Ground state of a quantum graph with three independent loops and nine Dirichlet ends

The wires are AB, AC, BD, CG, DE, DL, EF, EG, EH, FJ, HI, IJ, IK, KL, AO, BO, CO, FO, GO, HO, JO, KO, LO of length 1. On each, the Hamiltonian is −d²/dx². At an end marked O, ψ = 0. At the vertices A to L, ψ is continuous and its outgoing slopes add up to zero. Bound the lowest level λ₁.

Bounds are rounded outwards (lower ones down, upper ones up), and the tabulated energies are rounded up. Gaps come from the printed bounds.

The total length is 23, and every point has two routes to O that share no wire, so rearrangement onto an interval gives λ₁ ≥ π²/529 ≥ 0.0186.

The torsion function w solves −w″ = 1. Its vertex values, named after the vertices, obey Σ(own − neighbour's)/ℓ = Σℓ/2, summed over a vertex's wires, of lengths ℓ:

6A − 2B − 2C = 3
−2A + 6B − 2D = 3
−2A + 6C − 2G = 3
−2B + 6D − 2E − 2L = 3
−D + 4E − F − G − H = 2
−2E + 6F − 2J = 3
−2C − 2E + 6G = 3
−2E + 6H − 2I = 3
−2H + 6I − 2J − 2K = 3
−2F − 2I + 6J = 3
−2I + 6K − 2L = 3
−2D − 2K + 6L = 3

So (A, B, C, D, E, F, G, H, I, J, K, L) = (46, 53, 46, 74, 74, 56, 53, 61, 70, 55, 55, 56)/26.

wire | ℓ | w, with x from the first end | maximum | ∫w | ∫w²
AB | 1 | 23/13 + 10x/13 − x²/2 | 2.065 at x = 10/13 | 1.987 | 3.9563
AC | 1 | 23/13 + x/2 − x²/2 | 1.894 at x = 1/2 | 1.853 | 3.4334
BD | 1 | 53/26 + 17x/13 − x²/2 | 37/13 at D | 2.526 | 6.4346
CG | 1 | 23/13 + 10x/13 − x²/2 | 2.065 at x = 10/13 | 1.987 | 3.9563
DE | 1 | 37/13 + x/2 − x²/2 | 2.971 at x = 1/2 | 2.929 | 8.5833
DL | 1 | 37/13 − 5x/26 − x²/2 | 37/13 at D | 31/12 | 6.7149
EF | 1 | 37/13 − 5x/26 − x²/2 | 37/13 at E | 31/12 | 6.7149
EG | 1 | 37/13 − 4x/13 − x²/2 | 37/13 at E | 2.526 | 6.4346
EH | 1 | 37/13 − x²/2 | 37/13 at E | 2.679 | 7.2019
FJ | 1 | 28/13 + 6x/13 − x²/2 | 2.260 at x = 6/13 | 2.218 | 4.9208
HI | 1 | 61/26 + 11x/13 − x²/2 | 2.704 at x = 11/13 | 2.603 | 6.7847
IJ | 1 | 35/13 − x/13 − x²/2 | 35/13 at I | 97/39 | 6.2152
IK | 1 | 35/13 − x/13 − x²/2 | 35/13 at I | 97/39 | 6.2152
KL | 1 | 55/26 + 7x/13 − x²/2 | 2.260 at x = 7/13 | 2.218 | 4.9208
AO | 1 | 23/13 − 33x/26 − x²/2 | 23/13 at A | 0.968 | 1.1992
BO | 1 | 53/26 − 20x/13 − x²/2 | 53/26 at B | 43/39 | 1.5633
CO | 1 | 23/13 − 33x/26 − x²/2 | 23/13 at C | 0.968 | 1.1992
FO | 1 | 28/13 − 43x/26 − x²/2 | 28/13 at F | 1.160 | 1.7342
GO | 1 | 53/26 − 20x/13 − x²/2 | 53/26 at G | 43/39 | 1.5633
HO | 1 | 61/26 − 24x/13 − x²/2 | 61/26 at H | 49/39 | 2.0387
JO | 1 | 55/26 − 21x/13 − x²/2 | 55/26 at J | 1.141 | 1.6762
KO | 1 | 55/26 − 21x/13 − x²/2 | 55/26 at K | 1.141 | 1.6762
LO | 1 | 28/13 − 43x/26 − x²/2 | 28/13 at L | 1.160 | 1.7342

For a positive function, the least value of −w″/w is a lower bound (Barta), so λ₁ ≥ 1/max w ≥ 0.3365. As a trial state, w gives λ₁ ≤ ∫w/∫w² ≈ 43.667/96.871, at most 0.4508.

Grounding one more vertex (ψ = 0 there) gives a lowest level of at most λ₂. The new torsion function peaks at 2.702 for A, 2.550 for B, 2.711 for C, 2.256 for D, 1.953 for E, 2.439 for F, 2.483 for G, 2.369 for H, 2.497 for I, 2.640 for J, 2.601 for K and 2.436 for L. With E grounded it has A = 21410/15079, B = 44547/30158, C = 19338/15079, D = 22792/15079, F = 14937/15079, G = 27971/30158, H = 34427/30158, I = 29022/15079, J = 44385/30158, K = 50083/30158, L = 23484/15079 and peaks on IK, so Barta gives λ₂ ≥ 0.512.

The energy of w is 43.667/96.871 ≈ 0.45077, and its variance is 23/96.871 − 0.45077² ≈ 0.03424. Temple's bound is 0.45077 − 0.03424/(0.512 − 0.45077), which leaves nothing. Each further step solves −v″ = w and replaces w by v. The table gives its energy and variance, and Temple's bound both with λ₂ ≥ 0.512 and with λ₂ ≥ 0.873, which an exact count of levels proves.

step | upper | variance | lower, with 0.512 | with 0.873 | smaller gap/upper | time so far
1 | 0.45077 | 0.03424 | no bound | 0.3696 | 18% | <1 ms
2 | 0.4433398 | 0.00063441 | 0.4340 | 0.4418 | 0.35% | 4 ms
3 | 0.442651 | 8.67×10⁻⁵ | 0.44140 | 0.44244 | 0.048% | 7 ms
4 | 0.4425282 | 1.689×10⁻⁵ | 0.442285 | 0.442488 | 0.0091% | 9 ms